Choosing operators to bound an observable: 8 electrons in 6 orbitals of the azide ion

The azide ion (N₃⁻, SMILES [N-]=[N+]=[N-], with its heavy atoms numbered from the left). It lies along z. Bond lengths in Å: N1–N2, N2–N3 1.16. We keep 8 electrons in 6 localized RHF/6-31G orbitals, and freeze the other 14. Filled in the mean field: 1 = πx(N1–N2), 2 = πy(N1–N2), 3 = πx(N2–N3), 4 = πy(N2–N3). Empty: 5 = πx*(N1–N2–N3), 6 = πy*(N1–N2–N3).

Let a_p and b_p remove an up and a down electron from orbital p, and E_pq = a_p†a_q + b_p†b_q. Then H = Σ h_pq E_pq + ½ Σ (pq|rs) (E_pq E_rs − δ_qr E_ps) is defined by these rounded integrals, with h_pq = h_qp and (pq|rs) = (qp|rs) = (rs|pq). Any others are set to zero. That can drop small repulsion integrals, apart from their mean field, which we add to h. With that and the rounding, this H is only a model of the active space. Energies are in millihartree.
h11 = −3034, h22 = −3034, h33 = −3034, h44 = −3034, h55 = −2832, h66 = −2832, h13 = −302, h15 = 173, h24 = −302, h26 = 173, h35 = 173, h46 = 173
(11|11) = 538, (11|22) = 495, (11|33) = 335, (11|44) = 323, (11|55) = 468, (11|66) = 440, (22|22) = 538, (22|33) = 323, (22|44) = 335, (22|55) = 440, (22|66) = 468, (33|33) = 538, (33|44) = 495, (33|55) = 468, (33|66) = 440, (44|44) = 538, (44|55) = 440, (44|66) = 468, (55|55) = 522, (55|66) = 486, (66|66) = 522
(12|12) = 22, (13|13) = 37, (15|15) = 132, (24|24) = 37, (26|26) = 132, (34|34) = 22, (35|35) = 132, (46|46) = 132, (56|56) = 18
(11|13) = 22, (11|15) = 62, (11|24) = 21, (11|26) = 51, (11|35) = −102, (11|46) = −90, (22|13) = 21, (22|15) = 51, (22|24) = 22, (22|26) = 62, (22|35) = −90, (22|46) = −102, (33|13) = 22, (33|15) = −102, (33|24) = 21, (33|26) = −90, (33|35) = 62, (33|46) = 51, (44|13) = 21, (44|15) = −90, (44|24) = 22, (44|26) = −102, (44|35) = 51, (44|46) = 62, (55|13) = 34, (55|15) = −38, (55|24) = 31, (55|26) = −33, (55|35) = −38, (55|46) = −33, (66|13) = 31, (66|15) = −33, (66|24) = 34, (66|26) = −38, (66|35) = −33, (66|46) = −38
(13|15) = −46, (13|24) = 29, (13|26) = −36, (13|35) = −46, (13|46) = −36, (15|24) = −36, (15|26) = 109, (15|46) = −15, (24|26) = −46, (24|35) = −36, (24|46) = −46, (26|35) = −15, (35|46) = 109

E₀ is the lowest energy of this finite-basis H for 8 electrons with total spin 0. ⟨H⟩ is linear in the moments γ_pq = ⟨E_pq⟩ and Γ(pq|rs) = ⟨E_pq E_rs⟩ − δ_qr γ_ps, the spin-free one- and two-electron reduced density matrices (RDMs). As H is real, we can take the state to be real, with γ_pq = γ_qp and Γ(pq|rs) = Γ(rs|pq) = Γ(qp|sr). Minimizing ⟨H⟩ over all values of the moments that meet a chosen set of necessary conditions is a semidefinite program, and gives a lower bound (the variational 2-RDM method, or bootstrap).

Our operators are the excitations E_pq, the triplet excitations M_pq = √6 b_p†a_q, the singlet pairs S_pq = b_q a_p + b_p a_q, the triplet pairs T_pq = √6 a_q a_p, the hole pairs S† and T†, and c_p = √2 a_p and c†. The square roots only clear fractions. Averaging a state over all directions of its spin leaves γ and Γ unchanged, so we always do so, for trial states too. Then γ and Γ determine the averages of our operators' products. Normal ordering gives
⟨E_pq†E_rs⟩ = δ_pr γ_qs + Γ(qp|rs)
⟨M_pq†M_rs⟩ = 3δ_pr γ_qs − Γ(qp|rs) − 2Γ(qs|rp)
⟨S_pq†S_rs⟩ = Γ(pr|qs) + Γ(ps|qr)
⟨T_pq†T_rs⟩ = Γ(pr|qs) − Γ(ps|qr)
For holes, add 2δ_pq w_rs + 2δ_rs w_pq − δ_ps w_rq − δ_rq w_ps to each Γ(pq|rs), where w = δ − γ.

The N-representability conditions that we impose are:
- Sum rules, two for the number of electrons and one for the total spin: Σ γ_pp = 8, Σ_r Γ(pq|rr) = 7γ_pq and Σ_r Γ(pr|rq) = −2γ_pq.
- Box bounds: 0 ≤ γ_pp ≤ 2, 0 ≤ Γ(pp|qq) ≤ 4, and any other γ is within ±1 and Γ within ±2.
- ⟨A†A⟩ ≥ 0 for each single operator A above.
- The square O†O has ⟨O†O⟩ ≥ 0 for every real combination O of the operators in a chosen basis, so that their moment matrix ⟨A†B⟩ is positive semidefinite. It has a block for each type of operator, and the constant 1 counts as type E. Complete blocks give the P (S, T), Q (S†, T†) and G (E, M) conditions.

This H is small enough to diagonalize, so we do that first. To make a trial state, we take the main kets of the exact lowest state, and optimize and round their amplitudes. This trial state, which we don't normalize, gives an upper bound. In its kets, pq creates the singlet pair a_p†b_q† + a_q†b_p†, and pp creates a_p†b_p†.
ψ = 200|11 22 33 44⟩ − 20|11 22 33 66⟩ − 20|11 22 44 55⟩ − 20|11 33 44 66⟩ − 20|22 33 44 55⟩ − 16|11 22 35 46⟩ − 16|15 26 33 44⟩ + 6|11 26 35 44⟩ + 6|15 22 33 46⟩ − 5|11 22 35 66⟩ − 5|11 22 46 55⟩ − 5|15 33 44 66⟩ − 5|26 33 44 55⟩ − 3|11 22 33 46⟩ − 3|11 22 35 44⟩ − 3|11 24 33 66⟩ − 3|11 26 33 44⟩ + 3|11 26 44 55⟩ + 3|11 35 44 66⟩ + 3|11 44 55 66⟩ − 3|13 22 44 55⟩ − 3|15 22 33 44⟩ + 3|15 22 33 66⟩ + 3|22 33 46 55⟩ + 3|22 33 55 66⟩ + 2|11 22 55 66⟩ − 2|11 24 35 66⟩ − 2|13 22 46 55⟩ + 2|13 24 55 66⟩ − 2|13 26 44 55⟩ − 2|15 24 33 66⟩ + 2|33 44 55 66⟩
Its energy is U ≈ −13259.361, and its correlation energy, counted from its first ket, is 127. The orbitals hold 1.95, 1.95, 1.95, 1.95, 0.10 and 0.10 electrons. By the gap we mean U minus the lower bound, and by a gain or loss a rise or fall of the lower bound. We also solve with complete blocks beforehand, and use that bound and E₀ to judge our progress and decide when to stop.

We want to bound X = γ66 in the lowest state with this number and spin. It is the number of electrons in orbital 6, and is 0.103 in ψ. That lowest state has ⟨H⟩ ≤ U, so we add that to the conditions, and find the least and the greatest X that they allow. We start from 61 operators, add 7 by a greedy search for the energy's bound, and drop 31 that add little to it. That gives this basis:
Block E: 1, E13, E15, E22, E24, E26, E31, E33, E35, E44, E46, E51, E53, E55, E62, E64, E66
Block M: M22, M26, M44, M55, M62, M66
Block S: S26, S55, S66
Block S†: S11†, S22†, S26†, S33†, S44†, S55†, S66†
Block c†: all but c5† and c6†

We first find the interval that complete blocks allow, so that we can stop if ours gets nearly as narrow. At each step we look for single operators or groups of up to three that would rule out the solution at either end, and shortlist them by cheap estimates that use ψ. We try each candidate by solving for both ends again, and keep the one that narrows the interval most per operator. Those that we show or work through are picked afterwards: the winner, the best for each end and for the energy, and a sample that favours the better ones. We give each with the lowest eigenvalue that its block would have at each end's solution, and with what it would gain for the energy's own lower bound. The ends are rounded outwards, and their rises and falls follow from the rounded ends. Choices are made before rounding, and ties or very near ties are broken arbitrarily. Gains, losses and computed bounds follow from the rounded gaps, so a very small gain or loss shows as zero. Moments, matrix entries, weights and other diagnostics are each rounded from unrounded values, so they can disagree in the last digits, or show as zero when small. Numbers are computed in floating point unless they are called proved. Proved bounds are also rounded outwards, and the proof rounds U up. By the minimizer we mean the optimal moments, taken near their analytic centre if they aren't unique.

Step 1. Now 0.004 ≤ X ≤ 0.743, and the gap is 82.1. We try 26 candidates, and show 9.
The solution with the greatest X has Γ(15|24) = 0.60 (0.01 in ψ; coefficient −72 in ⟨H⟩, counting every term with this moment), Γ(24|35) = 0.52 (0.01 in ψ; coefficient −72 in ⟨H⟩), γ22 = 1.59 (1.95 in ψ), γ55 = 0.16, Γ(15|51) = −0.06, Γ(15|53) = −0.04, Γ(24|42) = −1.15 and Γ(35|53) = −0.05. For O = E15 − E42 + 0.8 E35,
⟨O†O⟩ = [γ55 + Γ(15|51)] + [γ22 + Γ(24|42)] + 0.64[γ55 + Γ(35|53)] − 2Γ(15|24) + 1.6Γ(15|53) − 1.6Γ(24|35) = 0.10 + 0.44 + 0.07 − 1.20 − 0.06 − 0.83 = −1.48, against 0.09 in ψ.
add | eigenvalue at the least X | at the greatest | rise of the least X | fall of the greatest | gain for the energy
E25, E65 | 0 | −0.32 | 0.000 | 0.010 | 0.3
E42 | −0.40 | −0.75 | 0.015 | 0.253 | 39.8
M11 | −0.000035 | −0.034 | 0.000 | 0.000 | 0.0
M46 | −0.015 | −0.043 | 0.001 | 0.002 | 3.6
S15† | −0.057 | −0.10 | 0.001 | 0.005 | 0.2
T13†, T35† | −0.050 | −0.016 | 0.001 | 0.001 | 0.6
T15†, T35† | −0.28 | −0.15 | 0.001 | 0.020 | 5.6
T24†, T26†, T46† | −0.021 | −0.83 | 0.001 | 0.104 | 18.4
c5† | −0.000001 | −0.0058 | 0.000 | 0.003 | 0.1
We keep E42, which moves an electron from πy(N1–N2) to πy(N2–N3).

Step 2. Now 0.019 ≤ X ≤ 0.490, and the gap is 42.3. We try 28 candidates, and show 9.
The solution with the greatest X has Γ(24|44) = 0.33 (0.02 in ψ; coefficient 44 in ⟨H⟩), γ44 = 1.79 (1.95 in ψ), Γ(22|44) = 3.15, Γ(24|42) = −1.57 and Γ(44|44) = 1.77. For O = M44 + 0.7 M24,
⟨O†O⟩ = [3γ44 − 3Γ(44|44)] + 0.49[3γ44 − 2Γ(22|44) − Γ(24|42)] − 4.2Γ(24|44) = 0.06 + 0.31 − 1.39 = −1.02, against 0.08 in ψ.
add | at the least | at the greatest | rise | fall | energy
M13 | −0.23 | −0.36 | 0.003 | 0.014 | 3.4
M24 | −0.0033 | −0.85 | 0.000 | 0.075 | 5.3
M24, M33, M42 | −0.0046 | −1.3 | 0.000 | 0.083 | 5.5
M31 | −0.23 | −0.37 | 0.003 | 0.014 | 3.4
S22 | −0.013 | −0.0014 | 0.002 | 0.000 | 0.1
S33 | −0.00010 | −0.077 | 0.000 | 0.005 | 0.3
S13† | −0.15 | −0.22 | 0.000 | 0.002 | 0.5
S35† | −0.051 | −0.079 | 0.001 | 0.000 | 0.1
T15†, T35† | −0.29 | −0.36 | 0.004 | 0.037 | 7.5
We keep M24, which moves an electron from πy(N2–N3) to πy(N1–N2) and flips its spin.

Step 3. Now 0.019 ≤ X ≤ 0.415, and the gap is 37.0. We try 28 candidates, and show 10.
The solution with the greatest X has γ13 = 0.15 (0.02 in ψ; coefficient −604 in ⟨H⟩) and γ55 = 0.22 (0.10 in ψ). For A = T15† and B = T35†,
⟨A†A⟩ = 6 − 3γ11 − 3γ55 + Γ(11|55) − Γ(15|51) = 0.11
⟨A†B⟩ = −3γ13 + Γ(13|55) − Γ(15|53) = −0.46, ⟨B†B⟩ = 6 − 3γ33 − 3γ55 + Γ(33|55) − Γ(35|53) = 0.13
So O = A + B has ⟨O†O⟩ = −0.68, against 0 in ψ.
add | at the least | at the greatest | rise | fall | energy
M13 | −0.22 | −0.31 | 0.003 | 0.019 | 4.7
M31 | −0.22 | −0.32 | 0.003 | 0.018 | 4.8
M51 | −0.0085 | −0.035 | 0.000 | 0.000 | 0.0
M64 | −0.00012 | −0.026 | 0.000 | 0.001 | 0.0
S11 | −0.000038 | −0.070 | 0.000 | 0.005 | 0.2
S24 | −0.00014 | −0.0023 | 0.000 | 0.000 | 0.0
S13† | −0.14 | −0.17 | 0.000 | 0.005 | 0.9
T15†, T35† | −0.28 | −0.34 | 0.005 | 0.051 | 9.5
S24† | −0.0013 | −0.21 | 0.000 | 0.028 | 3.3
T26†, T46† | 0.0088 | −0.14 | 0.000 | 0.018 | 2.6
We keep T15† and T35†.

Step 4. Now 0.024 ≤ X ≤ 0.364, and the gap is 27.52. We try 28 candidates, and show 8.
The solution with the greatest X has Γ(22|44) = 3.45 (3.79 in ψ) and γ24 = 0.11 (0.02 in ψ; coefficient −604 in ⟨H⟩). For A = S24†, B = S44† and C = S66†,
⟨A†A⟩ = 2 − γ22 − γ44 + Γ(22|44) + Γ(24|42) = 0
⟨A†B⟩ = −2γ24 + 2Γ(24|44) = −0.10, ⟨B†B⟩ = 4 − 4γ44 + 2Γ(44|44) = 0.19
⟨A†C⟩ = 2Γ(26|46) = −0.16, ⟨B†C⟩ = 2Γ(46|46) = −0.59, ⟨C†C⟩ = 4 − 4γ66 + 2Γ(66|66) = 3.05
So O = A + 0.7B + 0.2C has ⟨O†O⟩ = −0.15, against 0.081 in ψ.
add | at the least | at the greatest | rise | fall | energy
M15, M35, M51 | −0.21 | −0.37 | 0.008 | 0.016 | 4.04
S22, S44 | −0.034 | −0.00032 | 0.005 | 0.001 | 0.20
S24 | −0.00018 | −0.00077 | 0.000 | 0.000 | 0.00
S33 | −0.000003 | −0.075 | 0.000 | 0.008 | 0.61
S13† | −0.053 | −0.079 | 0.001 | 0.004 | 3.25
S24† | −0.0054 | −0.14 | 0.000 | 0.018 | 1.51
S35† | −0.068 | −0.064 | 0.005 | 0.004 | 1.47
T13† | −0.025 | −0.000078 | 0.000 | 0.001 | 0.20
We keep S24†, which puts a singlet pair into πy(N1–N2) and πy(N2–N3).

Step 5. Now 0.024 ≤ X ≤ 0.346, and the gap is 26.01. We try 27 candidates, and show 11.
The solution with the least X has Γ(13|55) = 0.11 (0.03 in ψ; coefficient 68 in ⟨H⟩) and Γ(11|55) = 0.21 (0.13 in ψ). For A = M15, B = M35 and C = M51,
⟨A†A⟩ = 3γ55 − 2Γ(11|55) − Γ(15|51) = 0.11
⟨A†B⟩ = −2Γ(13|55) − Γ(15|53) = −0.19, ⟨B†B⟩ = 3γ55 − 2Γ(33|55) − Γ(35|53) = 0.10
⟨A†C⟩ = −3Γ(15|15) = 0.80, ⟨B†C⟩ = −3Γ(15|35) = −0.04, ⟨C†C⟩ = 3γ11 − 2Γ(11|55) − Γ(15|51) = 5.47
So O = A + 0.7B − 0.1C has ⟨O†O⟩ = −0.21, against 0.034 in ψ.
add | at the least | at the greatest | rise | fall | energy
M15, M35, M51 | −0.21 | −0.39 | 0.008 | 0.024 | 4.56
M51 | −0.0084 | −0.022 | 0.000 | 0.000 | 0.01
S13 | −0.000001 | −0.0015 | 0.000 | 0.000 | 0.00
S15 | −0.000057 | −0.0086 | 0.000 | 0.000 | 0.00
S22 | −0.016 | −0.000008 | 0.002 | 0.000 | 0.08
S33 | −0.000005 | −0.084 | 0.000 | 0.010 | 0.52
S13† | −0.053 | −0.090 | 0.001 | 0.004 | 2.93
S15† | −0.069 | −0.054 | 0.005 | 0.003 | 1.51
S35† | −0.069 | −0.066 | 0.005 | 0.004 | 1.59
T13† | −0.025 | −0.00020 | 0.000 | 0.000 | 0.25
T24†, T26† | 0 | −0.045 | 0.000 | 0.004 | 0.11
We keep M15, M35 and M51.

Step 6. Now 0.032 ≤ X ≤ 0.322, and the gap is 21.45. We try 26 candidates, and show 8.
The solution with the least X has Γ(66|66) = 0.0005 (0.05 in ψ), Γ(22|22) = 1.96 and Γ(26|26) = −0.120. For O = S66 + 0.06 S22,
⟨O†O⟩ = 2Γ(66|66) + 0.0072Γ(22|22) + 0.24Γ(26|26) = 0.0010 + 0.0141 − 0.0288 = −0.0137, against 0.062 in ψ.
add | at the least | at the greatest | rise | fall | energy
M33 | −0.033 | −0.011 | 0.002 | 0.000 | 0.26
M42 | −0.011 | −0.13 | 0.000 | 0.012 | 0.40
M53 | −0.063 | −0.065 | 0.003 | 0.004 | 1.57
S22 | −0.014 | −0.0014 | 0.002 | 0.000 | 0.07
S22, S44 | −0.033 | −0.0021 | 0.004 | 0.000 | 0.21
S33 | −0.00028 | −0.080 | 0.000 | 0.007 | 0.57
S46† | −0.00040 | −0.072 | 0.000 | 0.006 | 0.21
T26†, T46† | 0 | −0.15 | 0.000 | 0.018 | 2.15
We keep M42, which moves an electron from πy(N1–N2) to πy(N2–N3) and flips its spin.

Step 7. Now 0.032 ≤ X ≤ 0.310, and the gap is 21.05. We try 25 candidates, and show 7.
The solution with the greatest X has Γ(35|35) = −0.288 (−0.18 in ψ; coefficient 132 in ⟨H⟩), Γ(33|55) = 0.179 (0.13 in ψ), γ33 = 1.90, γ55 = 0.141 and Γ(35|53) = 0.005. For O = M35 − 0.2 M53,
⟨O†O⟩ = [3γ55 − 2Γ(33|55) − Γ(35|53)] + 0.04[3γ33 − 2Γ(33|55) − Γ(35|53)] + 1.2Γ(35|35) = 0.060 + 0.213 − 0.346 = −0.073, against 0.073 in ψ.
add | at the least | at the greatest | rise | fall | energy
M33 | −0.032 | −0.026 | 0.002 | 0.000 | 0.35
M46, M53 | −0.12 | −0.23 | 0.003 | 0.008 | 1.86
M53 | −0.061 | −0.093 | 0.003 | 0.004 | 1.66
M64 | −0.0045 | −0.016 | 0.000 | 0.001 | 0.11
S24 | −0.00043 | −0.00045 | 0.000 | 0.000 | 0.00
S35† | −0.021 | −0.0080 | 0.002 | 0.000 | 0.17
S46† | −0.00041 | −0.079 | 0.000 | 0.009 | 0.16
We keep S46†, which puts a singlet pair into πy(N2–N3) and πy*(N1–N2–N3).

Step 8. Now 0.032 ≤ X ≤ 0.301, and the gap is 20.89. We try 23 candidates, and show 7.
The solution with the greatest X has Γ(44|66) = 0.41 (0.13 in ψ) and Γ(33|55) = 0.19 (0.13 in ψ). For A = M35, B = M46 and C = M44,
⟨A†A⟩ = 3γ55 − 2Γ(33|55) − Γ(35|53) = 0.05
⟨A†B⟩ = −2Γ(34|65) − Γ(35|64) = −0.144, ⟨B†B⟩ = 3γ66 − 2Γ(44|66) − Γ(46|64) = 0.20
⟨A†C⟩ = −2Γ(34|45) − Γ(35|44) = 0.02, ⟨B†C⟩ = 3γ46 − 3Γ(44|46) = 0.11, ⟨C†C⟩ = 3γ44 − 3Γ(44|44) = 0.15
So O = A + 0.7B − 0.5C has ⟨O†O⟩ = −0.11, against 0.10 in ψ.
add | at the least | at the greatest | rise | fall | energy
E12, E56 | −0.010 | 0 | 0.001 | 0.000 | 0.06
M33 | −0.032 | −0.0022 | 0.002 | 0.000 | 0.30
M46 | −0.038 | −0.10 | 0.000 | 0.003 | 0.17
M46, M53, M64 | −0.15 | −0.37 | 0.003 | 0.009 | 2.29
M53 | −0.061 | −0.087 | 0.003 | 0.005 | 1.50
S33 | −0.00026 | −0.069 | 0.000 | 0.005 | 0.44
S35† | −0.021 | −0.011 | 0.002 | 0.000 | 0.21
We keep M53, which moves an electron from πx(N2–N3) to πx*(N1–N2–N3) and flips its spin.

Step 9. Now 0.035 ≤ X ≤ 0.296, and the gap is 19.39. We try 25 candidates, and show 8.
The solution with the greatest X has Γ(55|55) = 0.031 (0.046 in ψ), Γ(15|15) = −0.24 (−0.18 in ψ; coefficient 132 in ⟨H⟩), Γ(35|35) = −0.23 (−0.18 in ψ; coefficient 132 in ⟨H⟩), Γ(11|11) = 1.84, Γ(13|13) = 0.03 and Γ(33|33) = 1.84. For O = S55 + 0.1 S11 + 0.1 S33,
⟨O†O⟩ = 2Γ(55|55) + 0.02Γ(11|11) + 0.02Γ(33|33) + 0.4Γ(15|15) + 0.4Γ(35|35) + 0.04Γ(13|13) = 0.062 + 0.037 + 0.037 − 0.096 − 0.092 + 0.001 = −0.051, against 0.023 in ψ.
add | at the least | at the greatest | rise | fall | energy
E56, E65 | −0.00041 | −0.026 | 0.000 | 0.001 | 0.27
M11 | −0.022 | −0.0017 | 0.001 | 0.000 | 0.13
M46, M64 | −0.12 | −0.32 | 0.000 | 0.004 | 0.79
M64 | −0.011 | −0.053 | 0.000 | 0.002 | 0.14
S11, S33 | −0.0055 | −0.089 | 0.000 | 0.008 | 0.37
S22 | −0.015 | −0.010 | 0.001 | 0.000 | 0.30
S33 | −0.0011 | −0.043 | 0.000 | 0.003 | 0.13
S44 | −0.019 | −0.011 | 0.001 | 0.000 | 0.33
We keep S11 and S33.

Step 10. Now 0.035 ≤ X ≤ 0.288, and the gap is 19.02. We try 24 candidates, and show 7.
The solution with the greatest X has Γ(44|66) = 0.38 (0.13 in ψ) and Γ(35|64) = 0.14 (0.07 in ψ; coefficient 218 in ⟨H⟩). For A = M35, B = M46 and C = M53,
⟨A†A⟩ = 3γ55 − 2Γ(33|55) − Γ(35|53) = 0.12
⟨A†B⟩ = −2Γ(34|65) − Γ(35|64) = −0.14, ⟨B†B⟩ = 3γ66 − 2Γ(44|66) − Γ(46|64) = 0.21
⟨A†C⟩ = −3Γ(35|35) = 0.66, ⟨B†C⟩ = −Γ(35|46) − 2Γ(36|45) = 0.43, ⟨C†C⟩ = 3γ33 − 2Γ(33|55) − Γ(35|53) = 5.35
So O = A + 0.7B − 0.2C has ⟨O†O⟩ = −0.14, against 0.11 in ψ.
add | at the least | at the greatest | rise | fall | energy
M31 | −0.015 | −0.010 | 0.000 | 0.001 | 0.18
M46 | −0.083 | −0.16 | 0.000 | 0.004 | 0.36
M46, M64 | −0.12 | −0.32 | 0.000 | 0.005 | 0.98
S15 | −0.000017 | −0.00058 | 0.000 | 0.000 | 0.00
S22, S44 | −0.034 | −0.0095 | 0.004 | 0.000 | 0.58
S24 | −0.00033 | −0.000018 | 0.000 | 0.000 | 0.00
T12†, T56† | −0.024 | −0.043 | 0.000 | 0.000 | 0.00
We keep M46, which moves an electron from πy*(N1–N2–N3) to πy(N2–N3) and flips its spin.

Step 11. Now 0.035 ≤ X ≤ 0.284, and the gap is 18.66. We try 24 candidates, and show 8.
The solution with the least X has Γ(66|66) = 0.001 (0.05 in ψ), Γ(44|44) = 1.96 and Γ(46|46) = −0.135. For O = S66 + 0.07 S44,
⟨O†O⟩ = 2Γ(66|66) + 0.0098Γ(44|44) + 0.28Γ(46|46) = 0.0020 + 0.0192 − 0.0378 = −0.0166, against 0.060 in ψ.
add | at the least | at the greatest | rise | fall | energy
M11 | −0.021 | −0.000002 | 0.001 | 0.000 | 0.08
M13 | −0.015 | −0.013 | 0.000 | 0.001 | 0.15
M45, M56 | −0.19 | 0 | 0.000 | 0.000 | 0.03
M64 | −0.016 | −0.013 | 0.000 | 0.001 | 0.62
S22 | −0.017 | −0.0016 | 0.001 | 0.000 | 0.02
S44 | −0.020 | −0.0023 | 0.002 | 0.001 | 0.05
S13† | −0.022 | −0.037 | 0.000 | 0.001 | 0.23
T34†, T56† | −0.024 | −0.0082 | 0.000 | 0.000 | 0.01
We keep S44, which takes a singlet pair from πy(N2–N3).

Step 12. Now 0.037 ≤ X ≤ 0.283, and the gap is 18.61. We try 23 candidates, and show 9.
The solution with the least X has Γ(66|66) = 0.007 (0.05 in ψ), Γ(22|22) = 1.96, Γ(24|24) = 0.00, Γ(26|26) = −0.134, Γ(44|44) = 1.96 and Γ(46|46) = −0.113. For O = S66 + 0.07 S22 + 0.06 S44,
⟨O†O⟩ = 2Γ(66|66) + 0.0098Γ(22|22) + 0.0072Γ(44|44) + 0.28Γ(26|26) + 0.24Γ(46|46) + 0.0168Γ(24|24) = 0.0140 + 0.0192 + 0.0141 − 0.0375 − 0.0271 + 0.0000 = −0.0173, against 0.030 in ψ.
add | at the least | at the greatest | rise | fall | energy
M11 | −0.020 | −0.000001 | 0.001 | 0.000 | 0.10
M25, M45, M61 | −0.014 | −0.12 | 0.000 | 0.000 | 0.00
M31 | −0.016 | −0.011 | 0.000 | 0.000 | 0.15
M45, M56 | −0.24 | 0 | 0.000 | 0.000 | 0.03
M64 | −0.012 | −0.010 | 0.000 | 0.000 | 0.61
S15 | −0.00039 | −0.0027 | 0.000 | 0.000 | 0.00
S22 | −0.019 | −0.0023 | 0.002 | 0.000 | 0.27
S46 | −0.15 | −0.00012 | 0.000 | 0.000 | 0.08
S13† | −0.021 | −0.036 | 0.000 | 0.000 | 0.22
We keep S22, which takes a singlet pair from πy(N1–N2).

Step 13. Now 0.039 ≤ X ≤ 0.283, and the gap is 18.34. We try 21 candidates, and show 10.
The solution with the greatest X has Γ(11|33) = 3.66 (3.79 in ψ) and Γ(11|11) = 1.84 (1.92 in ψ). For A = S13†, B = S11† and C = S55†,
⟨A†A⟩ = 2 − γ11 − γ33 + Γ(11|33) + Γ(13|31) = 0
⟨A†B⟩ = −2γ13 + 2Γ(11|13) = −0.031, ⟨B†B⟩ = 4 − 4γ11 + 2Γ(11|11) = 0.071
⟨A†C⟩ = 2Γ(15|35) = 0.05, ⟨B†C⟩ = 2Γ(15|15) = −0.45, ⟨C†C⟩ = 4 − 4γ55 + 2Γ(55|55) = 3.49
So O = A + 0.8B + 0.1C has ⟨O†O⟩ = −0.031, against 0.0094 in ψ.
add | at the least | at the greatest | rise | fall | energy
M13 | −0.017 | −0.013 | 0.000 | 0.000 | 0.18
S13† | −0.018 | −0.035 | 0.000 | 0.001 | 0.10
M33 | −0.019 | −0.000001 | 0.001 | 0.000 | 0.18
M64 | −0.0060 | −0.0085 | 0.000 | 0.000 | 0.36
S35 | −0.00033 | −0.0044 | 0.000 | 0.000 | 0.00
S46 | −0.042 | −0.0013 | 0.000 | 0.000 | 0.06
S35† | −0.019 | −0.016 | 0.000 | 0.000 | 0.13
T12†, T56† | −0.022 | −0.025 | 0.000 | 0.000 | 0.01
T25†, T36†, T45† | −0.031 | −0.10 | 0.000 | 0.000 | 0.67
T34†, T56† | −0.021 | −0.0087 | 0.000 | 0.000 | 0.01
We keep S13†, which puts a singlet pair into πx(N1–N2) and πx(N2–N3).

We have added 17 operators. We stop here, because our limited search finds no candidate that gains much per operator, though a wider one might. A greedy search for the energy's bound, in which we allow larger groups, would have added E42, M13, M24, M31, M46, M64, S11, S33, S13†, S15†, S24†, S35†, T15†, T26†, T35† and T46† instead. It takes one more step, which we undo because it gains less per operator than this search's threshold for a last step, about 1.4% of the gap. For X the threshold was 0.4% of the interval's width, so the comparison isn't on equal terms.
basis | least X | greatest X | energy's gap
chosen for X | 0.039 | 0.282 | 18.24
chosen for the energy | 0.037 | 0.278 | 16.47
complete | 0.063 | 0.202 | 6.65

For a proof, we bound H + fX from below with our basis, where 1/|f| is about the multiplier of the energy condition at each end. The certificates, rounded to rational numbers and verified in exact arithmetic, prove that in every state with this number and spin:
⟨H⟩ + 570X ≥ −13236.74, so ⟨H⟩ ≤ −13259.36 gives X ≥ 0.039.
⟨H⟩ − 190X ≥ −13312.95, so ⟨H⟩ ≤ −13259.36 gives X ≤ 0.283.
So we have proved 0.039 ≤ X ≤ 0.283 in the lowest state of this H with this number and spin. The exact state from our earlier diagonalization has X ≈ 0.107.